Proving Temple's hypothesis for ¹A₁′, ³E′ and ¹E′ in two electrons on charges 1/2, 3/2, 3/2 and 3/2 (centred triangle, R = 1.5 bohr)

Two electrons move in the continuum around fixed point charges: X(2), X(3) and X(4) form an equilateral triangle, at a distance R from X(1) at its centre, where R = 1.5. In atomic units Ĥ = h₁ + h₂ + 1/r₁₂, with h = −∇²/2 − (1/2)/r_X(1) − (3/2)/r_X(2) − (3/2)/r_X(3) − (3/2)/r_X(4). Energies omit the Coulomb energy among the centres, 3·(3/4)/1.5 + 3·(9/4)/2.598 ≈ 4.098. The point group is D3h, with X(1) at (0, 0, 0), X(2) at (1.50, 0, 0), X(3) at (−0.75, 1.30, 0) and X(4) at (−0.75, −1.30, 0). In each of the sectors ¹A₁′ (totally symmetric), ³E′ (transforming like x) and ¹E′, the levels are E₀ ≤ E₁ ≤ …, with each multiplet counted once. How much repulsion must a bound on E₁ keep for Temple's inequality to bound E₀?

Bounds are rounded outwards (lower ones and ρ down, upper ones up). Gaps and widths come from the printed numbers, and the gaps are rounded up.

For a normalized ψ of K symmetrized correlated Gaussians, λ = ⟨Ĥ⟩ is an upper bound and r = (Ĥ − λ)ψ is the residual. If λ < ρ ≤ E₁, then (Ĥ − E₀)(Ĥ − ρ) ≥ 0, which gives Temple's E₀ ≥ λ − ‖r‖²/(ρ − λ). Even with half its kinetic energy, h is certified to stay above −4.3. So with T the electrons' kinetic energy and any s > 0, Ĥ + c ≥ (T + s)/2 for c = 8.6 + s/2. Dividing the product by Ĥ + c discounts the residual's short wavelengths, and gives the weighted bound E₀ ≥ λ − μ(ρ + c)/(ρ − λ) for a certified μ ≥ 2⟨r|(T + s)⁻¹|r⟩. Both norms are rounded up far enough to cover the rounding of λ.

The states of h below −0.61 are counted by the eigenvalues above 1 of its Birman–Schwinger kernel. Expanding that in 1540 Sturmians, with a bound on the rest, shows that eigenvalue number 29 is at most 0.972, so there are only 28: 6×a₁′ + 6×e′ + 3×a₂″ + 3×e″ + a₂′. Gaussian orbitals |i⟩ approximate those, and 2×a₁′ + e′ + e″ more, marked °, allow for correlation. Bounds on their residuals prove h ≥ Σ eᵢ|i⟩⟨i| − 0.61(1 − P), where P projects on all 34. These are the main ones used below, with their radius about the centre of charge, their mean inverse distance from each kind of centre (which shows where they sit) and their e:

orbital | √⟨r²⟩ | ⟨1/r_X(1)⟩ | ⟨1/r_X(2)⟩ | e
1a₁′ | 1.44 | 0.96 | 0.75 | −2.9534
1e′ | 1.76 | 0.66 | 0.82 | −2.4703
2a₁′ | 2.19 | 0.85 | 0.58 | −1.5436
2e′ | 2.4 | 0.50 | 0.49 | −1.4005
3a₁′ | 2.9 | 0.42 | 0.43 | −1.2417
3e′ | 3.6 | 0.37 | 0.36 | −1.0829
4e′ | 4.5 | 0.30 | 0.29 | −0.7811
7e′° | 3.5 | 0.55 | 0.59 | −0.3483

Without repulsion a configuration has its bare energy, the sum of its e. A state with an electron outside P is only known to lie above −2.9534 − 0.61 = −3.5634, a ceiling on every bound from these orbitals. Bazley's projection restores part of the repulsion: by Cauchy–Schwarz, 1/r₁₂ is at least the operator that is (Q r₁₂ Q)⁻¹ on a set Q of configurations and 0 elsewhere, so that replacement lowers every level. A bound is set either by an eigenvalue of the matrix inside Q or by something left outside. Q starts from the lowest two configurations. Each later step adds the lowest one outside if that holds the bound down, and otherwise the one that gains most at that step. The first few give a certificate: with their bare energies D on a diagonal and a rounded matrix M ≥ Q r₁₂ Q, completing squares in D + M⁻¹ − x leaves as many negative ones as there are eigenvalues below x. That is done with the exact M⁻¹ and shown rounded, without terms under 0.0005, and rounding M and x can leave it a little below the table's row for the same configurations. The conclusions use each table's last row, and not these short certificates. Each table also shows how far below λ the two bounds on E₀ fall with that ρ, rounded up.

¹A₁′ has 8·9/2 (a₁′⊗a₁′) + 7·8/2 (e′⊗e′) + 3·4/2 (a₂″⊗a₂″) + 4·5/2 (e″⊗e″) + 1·2/2 (a₂′⊗a₂′) = 81 configurations. With K = 128 (72 s), λ = −5.2962508, ‖r‖² = 0.0408, s = 2, c = 9.6 and μ = 3.50×10⁻⁶.

added to Q | its bare energy | ρ set by | ρ | ρ − λ | Temple gap | weighted gap
nothing |  | (1e′)² | −4.941 | 0.3552508 | 0.115 | 0.0000460
(1a₁′)² | −2.9534 − 2.9534 = −5.9068 | (1e′)² | −4.941 | 0.3552508 | 0.115 | 0.0000460
(1e′)² | −2.4703 − 2.4703 = −4.9406 | 1a₁′ 2a₁′ | −4.497 | 0.7992508 | 0.0511 | 0.0000224
1a₁′ 2a₁′ | −2.9534 − 1.5436 = −4.4970 | Q's matrix | −4.334 | 0.9622508 | 0.0425 | 0.0000192
1e′ 3e′ | −2.4703 − 1.0829 = −3.5532 | Q's matrix | −4.322 | 0.9742508 | 0.0419 | 0.0000190
(2a₁′)² | −1.5436 − 1.5436 = −3.0872 | Q's matrix | −4.314 | 0.9822508 | 0.0416 | 0.0000189
(2e′)² | −1.4005 − 1.4005 = −2.8010 | Q's matrix | −4.308 | 0.9882508 | 0.0413 | 0.0000188
all 81 |  | Q's matrix | −4.268 | 1.0282508 | 0.0397 | 0.0000182

Dropping the repulsion already gives ρ > λ. For the first three, with x = −4.335:

rows of M | rows of M⁻¹, to four decimals | diagonal of D + M⁻¹ − x
1.865  −0.556  0.450 | 0.6028  0.1560  −0.0831 | −0.9690
−0.556  1.875  −0.513 | 0.1560  0.6084  0.1051 | 0.0028
0.450  −0.513  2.301 | −0.0831  0.1051  0.4743 | 0.3123

The quadratic form is about −0.969(v₁ − 0.161v₂ + 0.086v₃)² + 0.319(v₃ + 0.287v₂)² + 0.0015v₂². Outside Q nothing is below 1a₁′ 3a₁′ at −4.1951, so E₁ ≥ −4.335, against the table's −4.334.

³E′ has 8·7 (a₁′⊗e′) + 7·6/2 (e′⊗e′) + 7·1 (e′⊗a₂′) + 3·4 (a₂″⊗e″) + 4·3/2 (e″⊗e″) = 102 configurations. With K = 128 (69 s), λ = −4.9862287, ‖r‖² = 0.0515, s = 2, c = 9.6 and μ = 8.81×10⁻⁶.

added to Q | its bare energy | ρ set by | ρ | ρ − λ | Temple gap | weighted gap
nothing |  | 1a₁′ 2e′ | −4.354 | 0.6322287 | 0.0815 | 0.0000732
1a₁′ 1e′ | −2.9534 − 2.4703 = −5.4237 | 1a₁′ 2e′ | −4.354 | 0.6322287 | 0.0815 | 0.0000732
1a₁′ 2e′ | −2.9534 − 1.4005 = −4.3539 | 1a₁′ 3e′ | −4.037 | 0.9492287 | 0.0543 | 0.0000517
1a₁′ 3e′ | −2.9534 − 1.0829 = −4.0363 | 1e′ 2a₁′ | −4.014 | 0.9722287 | 0.0530 | 0.0000507
1e′ 2a₁′ | −2.4703 − 1.5436 = −4.0139 | Q's matrix | −3.976 | 1.0102287 | 0.0510 | 0.0000491
1a₁′ 4e′ | −2.9534 − 0.7811 = −3.7345 | Q's matrix | −3.972 | 1.0142287 | 0.0508 | 0.0000489
1a₁′ 7e′° | −2.9534 − 0.3483 = −3.3017 | Q's matrix | −3.969 | 1.0172287 | 0.0507 | 0.0000488
all 102 |  | Q's matrix | −3.955 | 1.0312287 | 0.0500 | 0.0000483

Dropping the repulsion already gives ρ > λ. For the first three, with x = −3.979:

rows of M | rows of M⁻¹, to four decimals | diagonal of D + M⁻¹ − x
2.49  −0.05  −0.29 | 0.4055  0.0058  0.0322 | −1.0392
−0.05  2.66  0.15 | 0.0058  0.3769  −0.0152 | 0.0020
−0.29  0.15  3.62 | 0.0322  −0.0152  0.2795 | 0.2222

The quadratic form is about −1.039(v₁ − 0.006v₂ − 0.031v₃)² + 0.223(v₃ − 0.067v₂)² + 0.0010v₂². Outside Q nothing is below 1e′ 2a₁′ at −4.0139, so E₁ ≥ −4.0139.

¹E′ has 8·7 (a₁′⊗e′) + 7·8/2 (e′⊗e′) + 7·1 (e′⊗a₂′) + 3·4 (a₂″⊗e″) + 4·5/2 (e″⊗e″) = 113 configurations. With K = 128 (69 s), λ = −4.791990, ‖r‖² = 0.0493, s = 2, c = 9.6 and μ = 1.42×10⁻⁵.

added to Q | its bare energy | ρ set by | ρ | ρ − λ | Temple gap | weighted gap
nothing |  | (1e′)² | −4.941 | −0.149010 | no bound | no bound
1a₁′ 1e′ | −2.9534 − 2.4703 = −5.4237 | Q's matrix | −4.835 | −0.043010 | no bound | no bound
(1e′)² | −2.4703 − 2.4703 = −4.9406 | Q's matrix | −4.402 | 0.389990 | 0.127 | 0.000190
1e′ 3e′ | −2.4703 − 1.0829 = −3.5532 | Q's matrix | −4.394 | 0.397990 | 0.124 | 0.000186
1e′ 2a₁′ | −2.4703 − 1.5436 = −4.0139 | Q's matrix | −4.388 | 0.403990 | 0.123 | 0.000184
1e′ 3a₁′ | −2.4703 − 1.2417 = −3.7120 | Q's matrix | −4.384 | 0.407990 | 0.121 | 0.000182
2a₁′ 2e′ | −1.5436 − 1.4005 = −2.9441 | Q's matrix | −4.381 | 0.410990 | 0.120 | 0.000181
all 113 |  | Q's matrix | −4.352 | 0.439990 | 0.113 | 0.000170

In this order it takes two configurations to lift ρ above λ. For the first three, with x = −4.396:

rows of M | rows of M⁻¹, to four decimals | diagonal of D + M⁻¹ − x
1.698  −0.544  0.028 | 0.6385  0.1553  0.0125 | −0.3892
−0.544  2.270  −0.411 | 0.1553  0.4874  0.0534 | −0.0572
0.028  −0.411  3.669 | 0.0125  0.0534  0.2784 | 1.1212

The quadratic form is about 1.121(v₃ + 0.011v₁ + 0.048v₂)² − 0.389(v₁ − 0.397v₂)² + 0.0017v₂². Outside Q nothing is below 1a₁′ 2e′ at −4.3539, so E₁ ≥ −4.396, against the table's −4.394.

Below, E₀ is enclosed by λ and the smallest gap. Separate Ritz calculations bound E₁ from above. The width of E₀'s enclosure is given relative to the ionization energy (the ion's ground energy, from a separate trial function, less this level's upper bound: −2.953 + 5.296 = 2.343 for ¹A₁′, −2.953 + 4.986 = 2.033 for ³E′, −2.953 + 4.791 = 1.838 for ¹E′).

sector | leading configurations of E₀ → E₁ (uncertified) | E₀ | width | E₁ | E₁ − E₀
¹A₁′ | (1a₁′)² (94%) → (1e′)² (79%) | [−5.2962690, −5.2962508] | 0.00078% | [−4.268, −4.198] | [1.028, 1.099]
³E′ | 1a₁′ 1e′ (99%) → 1a₁′ 2e′ (95%) | [−4.9862770, −4.9862287] | 0.0024% | [−3.955, −3.939] | [1.031, 1.048]
¹E′ | 1a₁′ 1e′ (76%) → (1e′)² (69%) | [−4.792160, −4.791990] | 0.0092% | [−4.352, −4.287] | [0.439, 0.506]

The second Ritz value of ψ's Gaussians, −3.834 in ³E′, is above E₁ and would be a false ρ. The lowest triplet is ³E′, as the same methods give ³A₂′ ≥ −4.5462, ³A₂″ ≥ −4.1920, ³A₁′ ≥ −4.0678 and at least −3.7838 in every other sector.